H₆⁵⁺ as a chain of three pairs: a lower bound from the local energy, built term by term

An electron moves around these fixed nuclei, with positions (x, y, z) in bohr:
  1: charge 1 at (0, 0, −4.64)
  2: charge 1 at (0, 0, −3.04)
  3: charge 1 at (0, 0, −0.8)
  4: charge 1 at (0, 0, 0.8)
  5: charge 1 at (0, 0, 3.04)
  6: charge 1 at (0, 0, 4.64)
E is the ground-state energy. In atomic units, without the constant repulsion between the nuclei, H = −∇²/2 + V, where V is the sum over the nuclei of −(charge)/(distance from the nucleus). Write Δ for ∇².
A variational calculation with many Gaussians gives E ≈ −2.3623 (computed). The task is to prove a lower bound without a basis set.

Terms that are alike share a coefficient, and are written as sums:
  Σ is over all the nuclei
  Σ_A is over nuclei 1 and 6
  Σ_B is over nuclei 2 and 5
  Σ_C is over nuclei 3 and 4
  Σ_K is over the pairs (1, 2) and (6, 5), 1.6 apart
  Σ_L is over the pair (3, 4), 1.6 apart
  Σ_M is over the pairs (2, 3) and (5, 4), 2.2 apart
Inside a sum, a is the electron's distance from the first nucleus and b from the second. So |∇a| = 1 and Δa = 2/a, and c = ∇a·∇b is the cosine of the angle between the directions to the two nuclei. Also r² = x² + y² + z².

The local energy of φ = exp(−S) is
  W = Hφ/φ = V + ΔS/2 − |∇S|²/2.
For any state ψ, integration by parts gives ⟨ψ|H − W|ψ⟩ = ∫|∇ψ − ψ∇φ/φ|²/2 ≥ 0, so E ≥ inf W (Barta's inequality). Here S must be finite inside the region. It may have cusps, but no kink across a surface, which would add a delta function to W. W is concave in the coefficients of S, so optimizing them is a convex problem with one constraint for each configuration, and only a few constraints are active. Adding a multiple of f to S changes W at the rate Δf/2 − ∇S·∇f. It can raise the best bound by at most its coefficient times the sum of these rates, weighted by the active constraints' Lagrange multipliers. Limits are for ε → 0⁺. Where W diverges, the constraint is that its leading coefficient is not negative, and the rates are those of that coefficient. The rates use the printed coefficients. Multipliers and optimized values are only computed. The multipliers add up to 1, apart from those where W diverges, and negligible ones are left out. “Proved” means that W ≥ the bound was verified for all configurations by interval arithmetic on boxes, with 1/r as a coordinate far away, and with each pole bounded through its coefficient. Proved bounds are rounded down, and the gaps and their percentages come from the bounds and E as printed.

Start with S = α Σ_A(a) + β Σ_B(a) + γ Σ_C(a), a product of orbitals on all the nuclei. W's poles at the nuclei must not be negative, so α ≥ 1, β ≥ 1 and γ ≥ 1. But far away all the ∇a are parallel, so |∇S|² tends to at least 36, and the best bound is only −18. S needs each cusp only near its own nucleus.

Each new term comes from a scan of simple ones, with additive constants sized from the variational calculation. Every candidate in turn is added, with all the coefficients roughly optimized, and one is picked by how close its bound comes to the computed E, with a penalty for a long formula. The other candidates shown are sampled afterwards, favouring those that gain, but leaving out any that beat it or nearly tie. Pairs of the candidates shown are tried too, though some may be skipped. A pair is kept only if it looks clearly better than those tried that include the term picked and have no tiny coefficient. The search also tries dropping a term that it added earlier, or changing any additive constant in it. These tries are reported only when they are adopted.

Round 1. About 180 candidates are tried for a term δf, including these:
  f = ln(Σ_A(exp(−0.8a)) + Σ_B(exp(−0.8a)) + 2 Σ_C(exp(−0.8a))).
  f = Σ_B(√(3 + a²)), Δf = Σ_B(3/√(3 + a²) − a²/((3 + a²)√(3 + a²))).
  f = Σ_L(ln(0.3 + ab)), Δf = Σ_L(2a/(b(0.3 + ab)) + 2b/(a(0.3 + ab)) + 2c/(0.3 + ab) − a²/(0.3 + ab)² − b²/(0.3 + ab)² − 2abc/(0.3 + ab)²).
  f = z²/(0.3 + r²), Δf = 2/(0.3 + r²) − 14z²/(0.3 + r²)² + 8r²z²/(0.3 + r²)³.
  f = ln(Σ_A(exp(−2a)) + 2 Σ_B(exp(−2a)) + Σ_C(exp(−2a))).
  f = Σ_K(ln(3 + (a − b)²)), Δf = Σ_K(4(a − b)/(a(3 + (a − b)²)) − 4(a − b)/(b(3 + (a − b)²)) + 4(1 − c)/(3 + (a − b)²) + 8(a − b)²(c − 1)/(3 + (a − b)²)²).
With all the coefficients optimized again:
  f | best δ | bound
  ln(Σ_A(exp(−0.8a)) + Σ_B(exp(−0.8a)) + 2 Σ_C(exp(−0.8a))) | −1.9 | −2.42
  Σ_B(√(3 + a²)) | −3.3 | −2.81
  Σ_L(ln(0.3 + ab)) | 1.5 | −4.31
  z²/(0.3 + r²) | no gain (meaning under about 1% of what is left to gain)
  ln(Σ_A(exp(−2a)) + 2 Σ_B(exp(−2a)) + Σ_C(exp(−2a))) | −0.51 | −2.70
  Σ_K(ln(3 + (a − b)²)) | −0.89 | −8.95
Keep ln(Σ_A(exp(−0.8a)) + Σ_B(exp(−0.8a)) + 2 Σ_C(exp(−0.8a))), so that S = α Σ_A(a) + β Σ_B(a) + γ Σ_C(a) + δ ln(Σ_A(exp(−0.8a)) + Σ_B(exp(−0.8a)) + 2 Σ_C(exp(−0.8a))).
With δ = −1.86, γ = −0.02, β = 0.19 and α = 0.02, E ≥ −2.42 is proved, which leaves a gap of 0.058 to the computed E.
At the optimum, the active constraints are:
  (1) (0.72, 0, 0.6), 0.75 from nucleus 4: multiplier 0.84
  (2) (0.38, 0, 3.24), 0.43 from nucleus 5: multiplier 0.11
  (3) (0, 0, 5.4), 0.76 from nucleus 6: multiplier 0.05

Round 2. About 160 candidates are tried for a term ηf, including these:
  f = √(3 + r²), Δf = 3/√(3 + r²) − r²/((3 + r²)√(3 + r²)).
  f = Σ_C(a²/(3 + a)), Δf = Σ_C(6/(3 + a) − 6a/(3 + a)² + 2a²/(3 + a)³).
  f = Σ_M(b/(3 + a)), Δf = Σ_M(2/(b(3 + a)) − 2b/(a(3 + a)²) − 2c/(3 + a)² + 2b/(3 + a)³).
  f = √(0.3 + r²), Δf = 3/√(0.3 + r²) − r²/((0.3 + r²)√(0.3 + r²)).
With all the coefficients optimized again:
  f | rates at (1), (2), (3) | weighted sum | best η | bound
  √(3 + r²) | 0.26, −0.38, −1.6 | 0.097 | 0.28 | −2.397
  Σ_C(a²/(3 + a)) | 0.38, −0.61, −2.9 | 0.11 | 0.21 | −2.402
  Σ_M(b/(3 + a)) | 0.021, −0.38, −0.15 | −0.032 | −0.35 | −2.412
  √(0.3 + r²) | 0.24, −0.45, −1.7 | 0.067 | 0.078 | −2.414
Keep √(3 + r²), so that S = α Σ_A(a) + β Σ_B(a) + γ Σ_C(a) + δ ln(Σ_A(exp(−0.8a)) + Σ_B(exp(−0.8a)) + 2 Σ_C(exp(−0.8a))) + η√(3 + r²).
With η = 0.3, δ = −2.09, γ = −0.162, β = 0.07 and α = 0.07, E ≥ −2.399 is proved, which leaves a gap of 0.037.
At the optimum, the active constraints are:
  (1) (1.5, 0, 0.6), 1.5 from nucleus 4: multiplier 0.37
  (2) (0.59, 0, 3.09), 0.59 from nucleus 5: multiplier 0.36
  (3) (0.3, 0, 0.5), 0.42 from nucleus 4: multiplier 0.27

Round 3. About 160 candidates are tried for a term ζf, including these:
  f = Σ_K((a − b)³), Δf = Σ_K(−6a²/b + 30a + 6b²/a − 30b − 12ac + 12bc).
  f = Σ_K(ln(a + b)), Δf = Σ_K(2/(a(a + b)) + 2/(b(a + b)) − 2(1 + c)/(a + b)²).
  f = Σ_K(ab/(1 + a + b)), Δf = Σ_K(2a/(b(1 + a + b)) + 2b/(a(1 + a + b)) + 2c/(1 + a + b) − 2a(2 + c)/(1 + a + b)² − 2b(2 + c)/(1 + a + b)² + 4ab(1 + c)/(1 + a + b)³).
  f = ln(Σ_A(exp(−0.5a)) + Σ_B(exp(−0.5a)) + 0.5 Σ_C(exp(−0.5a))).
One more from the sample is left out, because its weighted sum of rates is unreliable.
With all the coefficients optimized again:
  f | rates at (1), (2), (3) | weighted sum | best ζ | bound
  Σ_K((a − b)³) | 1.6, 4.3, −1.4 | 1.8 | 0.013 | −2.385
  Σ_K(ln(a + b)) | −0.19, 0.14, 0.026 | −0.013 | no gain
  Σ_K(ab/(1 + a + b)) | −0.30, 0.038, 0.23 | −0.035 | −0.34 | −2.387
  ln(Σ_A(exp(−0.5a)) + Σ_B(exp(−0.5a)) + 0.5 Σ_C(exp(−0.5a))) | 0.296, −0.113, −0.266 | −0.0030 | no gain
Keep Σ_K((a − b)³), so that S = α Σ_A(a) + β Σ_B(a) + γ Σ_C(a) + δ ln(Σ_A(exp(−0.8a)) + Σ_B(exp(−0.8a)) + 2 Σ_C(exp(−0.8a))) + η√(3 + r²) + ζ Σ_K((a − b)³).
With ζ = 0.013, η = 0.5, δ = −2.16, γ = −0.215, β = 0.11 and α = −0.086, E ≥ −2.386 is proved, which leaves a gap of 0.024.

Round 4. About 160 candidates are tried for a term κf, including these:
  f = Σ_M(ln(a² + b²)), Δf = Σ_M(12/(a² + b²) − 4a²/(a² + b²)² − 4b²/(a² + b²)² − 8abc/(a² + b²)²).
  f = z²/(1 + r²)², Δf = 2/(1 + r²)² − 28z²/(1 + r²)³ + 24r²z²/(1 + r²)⁴.
  f = z²/(0.3 + r²)², Δf = 2/(0.3 + r²)² − 28z²/(0.3 + r²)³ + 24r²z²/(0.3 + r²)⁴.
  f = Σ_M(b/(3 + a)).
  f = ln(Σ(exp(−0.8a))), for which, with m for the sum, ∇m = Σ((−0.8 exp(−0.8a))∇a), Δm = Σ((0.64 − 1.6/a) exp(−0.8a)) and Δf = Δm/m − |∇m|²/m².
  f = ln(Σ_A(exp(−1.2a)) + Σ_B(exp(−1.2a)) + 1.5 Σ_C(exp(−1.2a))).
  f = Σ_L((a − b)²/(a + b)²), Δf = Σ_L(4(a − b)/(a(a + b)²) − 4(a − b)/(b(a + b)²) + 4(1 − c)/(a + b)² − 4(a − b)²/(a(a + b)³) − 4(a − b)²/(b(a + b)³) + 12(1 + c)(a − b)²/(a + b)⁴).
With all the coefficients optimized again:
  f | best κ | bound
  Σ_M(ln(a² + b²)) | −0.0090 | −2.3838
  z²/(1 + r²)² | −0.013 | −2.3837
  z²/(0.3 + r²)² | −0.0012 | −2.3839
  Σ_M(b/(3 + a)) | −0.066 | −2.3841
  ln(Σ(exp(−0.8a))) | no gain
  ln(Σ_A(exp(−1.2a)) + Σ_B(exp(−1.2a)) + 1.5 Σ_C(exp(−1.2a))) | −0.16 | −2.3810
  Σ_L((a − b)²/(a + b)²) | −0.0046 | −2.3841
Keep ln(Σ_A(exp(−1.2a)) + Σ_B(exp(−1.2a)) + 1.5 Σ_C(exp(−1.2a))), so that S = α Σ_A(a) + β Σ_B(a) + γ Σ_C(a) + δ ln(Σ_A(exp(−0.8a)) + Σ_B(exp(−0.8a)) + 2 Σ_C(exp(−0.8a))) + η√(3 + r²) + ζ Σ_K((a − b)³) + κ ln(Σ_A(exp(−1.2a)) + Σ_B(exp(−1.2a)) + 1.5 Σ_C(exp(−1.2a))).
With κ = −0.16, ζ = 0.01, η = 0.4, δ = −1.746, γ = −0.145, β = 0.111 and α = −0.017, E ≥ −2.3817 is proved, which leaves a gap of 0.019.
At the optimum, the active constraints are:
  (1) (1.07, 0, 1.1), 1.1 from nucleus 4: multiplier 0.62
  (2) (0.8, 0, 3.3), 0.84 from nucleus 5: multiplier 0.16
  (3) (0, 0, 0.5), 0.30 from nucleus 4: multiplier 0.12
  (4) (0, 0, 0), 0.80 from nuclei 3 and 4: multiplier 0.1
  (5) (ε, 0, 3.04), on nucleus 5: εW → β − 0.467δ − 7.68ζ − 0.949κ − 1 (to three digits), multiplier 0.11

Round 5. About 140 candidates are tried for a term νf, including these:
  f = ln(Σ(exp(−0.8a))).
  f = ln(Σ_A(exp(−2a)) + Σ_B(exp(−2a)) + 0.5 Σ_C(exp(−2a))).
  f = Σ_K((a − b)²), Δf = Σ_K(12 − 4a/b − 4b/a − 4c).
  f = Σ_K(a/(0.3 + b)), Δf = Σ_K(2/(a(0.3 + b)) − 2a/(b(0.3 + b)²) − 2c/(0.3 + b)² + 2a/(0.3 + b)³).
  f = Σ_M(1/(3 + ab)), Δf = Σ_M(−2a/(b(3 + ab)²) − 2b/(a(3 + ab)²) − 2c/(3 + ab)² + 2a²/(3 + ab)³ + 2b²/(3 + ab)³ + 4abc/(3 + ab)³).
  f = ln(Σ_A(exp(−0.8a)) + 2 Σ_B(exp(−0.8a)) + Σ_C(exp(−0.8a))).
The rates are left out, because not all their weighted sums are reliable.
With all the coefficients optimized again:
  f | best ν | bound
  ln(Σ(exp(−0.8a))) | no gain
  ln(Σ_A(exp(−2a)) + Σ_B(exp(−2a)) + 0.5 Σ_C(exp(−2a))) | 0.081 | −2.3780
  Σ_K((a − b)²) | 0.018 | −2.3798
  Σ_K(a/(0.3 + b)) | −0.0075 | −2.3783
  Σ_M(1/(3 + ab)) | −0.071 | −2.3795
  ln(Σ_A(exp(−0.8a)) + 2 Σ_B(exp(−0.8a)) + Σ_C(exp(−0.8a))) | no gain
Keep ln(Σ_A(exp(−2a)) + Σ_B(exp(−2a)) + 0.5 Σ_C(exp(−2a))), so that S = α Σ_A(a) + β Σ_B(a) + γ Σ_C(a) + δ ln(Σ_A(exp(−0.8a)) + Σ_B(exp(−0.8a)) + 2 Σ_C(exp(−0.8a))) + η√(3 + r²) + ζ Σ_K((a − b)³) + κ ln(Σ_A(exp(−1.2a)) + Σ_B(exp(−1.2a)) + 1.5 Σ_C(exp(−1.2a))) + ν ln(Σ_A(exp(−2a)) + Σ_B(exp(−2a)) + 0.5 Σ_C(exp(−2a))).
With ν = 0.08, κ = −0.6, ζ = 0.013, η = 0.4, δ = −1.195, γ = −0.114, β = 0.126 and α = −0.03, E ≥ −2.3787 is proved, which leaves a gap of 0.016.
At the optimum, the active constraints are:
  (1) (1.17, 0, 0.98), 1.2 from nucleus 4: multiplier 0.59
  (2) (0, 0, 0.4), 0.40 from nucleus 4: multiplier 0.22
  (3) (0.7, 0, 3.4), 0.79 from nucleus 5: multiplier 0.16
  (4) (0, 0, 2.1), 0.94 from nucleus 5: multiplier 0.03
  (5) (ε, 0, 3.04), on nucleus 5: εW → β − 0.467δ − 7.68ζ − 0.949κ − 1.91ν − 1 (to three digits), multiplier 0.099

Round 6. About 130 candidates are tried for a term τf, including these:
  f = 1/(1 + r²), Δf = 8r²/(1 + r²)³ − 6/(1 + r²)².
  f = Σ_B(ln(0.3 + a)), Δf = Σ_B(2/(a(0.3 + a)) − 1/(0.3 + a)²).
  f = z²/√(1 + r²), Δf = −7z²/((1 + r²)√(1 + r²)) + 3r²z²/((1 + r²)²√(1 + r²)) + 2/√(1 + r²).
  f = Σ_M(ln(3 + ab)), Δf = Σ_M(2a/(b(3 + ab)) + 2b/(a(3 + ab)) + 2c/(3 + ab) − a²/(3 + ab)² − b²/(3 + ab)² − 2abc/(3 + ab)²).
  f = Σ_L(1/(a + b)), Δf = Σ_L(−2/(a(a + b)²) − 2/(b(a + b)²) + 4(1 + c)/(a + b)³).
With all the coefficients optimized again:
  f | rates at (1), (2), (3), (4), (5) | weighted sum | best τ | bound
  1/(1 + r²) | 0.32, −2.1, 0.036, 0.062, 0 | −0.27 | −0.017 | −2.3745
  Σ_B(ln(0.3 + a)) | −0.16, 0.082, −0.47, 0.78, 3.3 | 0.20 | 0.023 | −2.3746
  z²/√(1 + r²) | 0.048, 0.80, −0.66, −0.77, 0 | 0.076 | 0.010 | −2.3773
  Σ_M(ln(3 + ab)) | −0.58, 2.0, −0.33, 0.21, 0.75 | 0.13 | 0.032 | −2.3744
  Σ_L(1/(a + b)) | 0.19, −1.3, 0.032, 0.033, 0 | −0.17 | −0.039 | −2.3729
Keep Σ_L(1/(a + b)), so that S = α Σ_A(a) + β Σ_B(a) + γ Σ_C(a) + δ ln(Σ_A(exp(−0.8a)) + Σ_B(exp(−0.8a)) + 2 Σ_C(exp(−0.8a))) + η√(3 + r²) + ζ Σ_K((a − b)³) + κ ln(Σ_A(exp(−1.2a)) + Σ_B(exp(−1.2a)) + 1.5 Σ_C(exp(−1.2a))) + ν ln(Σ_A(exp(−2a)) + Σ_B(exp(−2a)) + 0.5 Σ_C(exp(−2a))) + τ Σ_L(1/(a + b)).
With τ = −0.04, ν = 0.07, κ = −0.75, ζ = 0.012, η = 0.4, δ = −0.835, γ = −0.1007, β = 0.1275 and α = 0.0173, E ≥ −2.3735 is proved, which leaves a gap of 0.011.

In all, S = 0.0173 Σ_A(a) + 0.1275 Σ_B(a) − 0.1007 Σ_C(a) − 0.835 ln(Σ_A(exp(−0.8a)) + Σ_B(exp(−0.8a)) + 2 Σ_C(exp(−0.8a))) + 0.4√(3 + r²) + 0.012 Σ_K((a − b)³) − 0.75 ln(Σ_A(exp(−1.2a)) + Σ_B(exp(−1.2a)) + 1.5 Σ_C(exp(−1.2a))) + 0.07 ln(Σ_A(exp(−2a)) + Σ_B(exp(−2a)) + 0.5 Σ_C(exp(−2a))) − 0.04 Σ_L(1/(a + b))
gives E ≥ −2.3735. The gap is 0.47% of the binding energy, −E.